Certified bond orders and spin correlations of an octahedron in the Hubbard model

The six sites have one orbital each, and the 12 bonds are 1–2–3–4–5, 1–4, 1–5, 1–6, 2–5, 2–6, 3–5, 3–6 and 4–6. The Hamiltonian is H = −t Σ hᵢⱼ + U Σ nᵢ↑nᵢ↓, where hᵢⱼ = Σσ (c†ᵢσ cⱼσ + h.c.) hops along a bond. Here t = 1 and U = 4, so energies are in units of t.

Consider the lowest state of this finite lattice model with four electrons and total spin S = Sᶻ = 0, or the equal mixture if there are several. We bound its expectation values of four local operators X, such as h₁₂, n₁↑n₁↓ and S₁·S₂. A bond's order is ⟨hᵢⱼ⟩/2.

Bounds are rounded outwards (lower ones down, upper ones up, after a tiny safety margin that can shift even round values). Ratios and percentages come from the printed numbers.

The one-electron levels are −4, 0 (three times) and 2 (twice), so four free electrons leave an open shell, with two in the three orbitals at 0. A numerical eigenvector of spin 0 over 225 determinants shows that the lowest singlet has ⟨H⟩ ≤ −6.6242, against −6.2958 for the best determinant found, a correlation energy of 0.3284. So that singlet's ⟨X⟩ lies between the least and greatest values over all moments that obey its ceiling on ⟨H⟩, make ⟨A†B⟩ a positive semidefinite matrix, and have ⟨A†Z⟩ = 0 for Z = Σnᵢ − 4 and the total Sᶻ and S⁺. They are also invariant under spin rotations and the 48 permutations of the sites that preserve H. A and B run over 1, cᵢσ, nᵢ, nᵢ↑nᵢ↓, cᵢ↑cᵢ↓ and the spins Sᵢ and the families below, together with adjoints, spin-rotated images and i ↔ j.

level | added | moments | ⟨H⟩ ≥ | room under the ceiling | room/correlation energy | seconds for all X
1 | nᵢ↓cᵢ↑ on the 6 sites | 18 | −7.4793 | 0.8551 | 260% | 0.3
2 | Sᶻᵢcⱼ↑ + S⁻ᵢcⱼ↓ on the 12 bonds; Sᶻᵢcₖ↑ + S⁻ᵢcₖ↓ on the 3 pairs i, k two bonds apart | 38 | −6.7310 | 0.1068 | 33% | 0.4
3 | nᵢcⱼ↑ on the 12 bonds; c†ᵢσ cⱼσ′ and cᵢσ cⱼσ′ on the 12 bonds; c†ⱼ↓cᵢ↑cᵢ↓ on the 12 bonds | 88 | −6.6891 | 0.0649 | 20% | 1.7
4 | stationarity conditions, ⟨[H, A†B]⟩ = 0, true of any eigenstate, for A and B of the form cᵢ↑ or nᵢ↓cᵢ↑ | 88 | −6.6852 | 0.0610 | 19% | 1.7

Each end of each interval on ⟨X⟩ has its own verified certificate.

X | level 1 | level 2 | level 3 | level 4 | symmetry-averaged trial state
h₁₂ | [0.558, 0.667] | [0.597, 0.657] | [0.6055, 0.6501] | [0.6221, 0.6372] | 0.6295
n₁↑n₁↓ | [0.003, 0.058] | [0.022, 0.053] | [0.0267, 0.0491] | [0.0350, 0.0426] | 0.0387
S₁·S₂ | [−0.25, 0.01] | [−0.139, −0.112] | [−0.1344, −0.1193] | [−0.1306, −0.1203] | −0.1240
S₁·S₃ | [−0.50, 0.50] | [0.007, 0.099] | [0.037, 0.084] | [0.038, 0.080] | 0.054

Level 2 proves that the spins on sites 1 and 3 are ferromagnetically correlated. Stationarity narrows the intervals by 11% for S₁·S₃ up to 66% for h₁₂.

A worse trial state raises the ceiling. At level 3 the interval for h₁₂ then grows like this:

ceiling raised by | room | interval | width/√room
0 | 0.0649 | [0.6055, 0.6501] | 0.18
0.06 | 0.1249 | [0.5931, 0.6554] | 0.18
0.2 | 0.2649 | [0.5703, 0.6618] | 0.18
1 | 1.0649 | [0.4774, 0.6667] | 0.18

From the first row to the third, the width goes as the room to the power 0.51, near the ½ expected if the least energy at fixed ⟨X⟩ is quadratic in ⟨X⟩.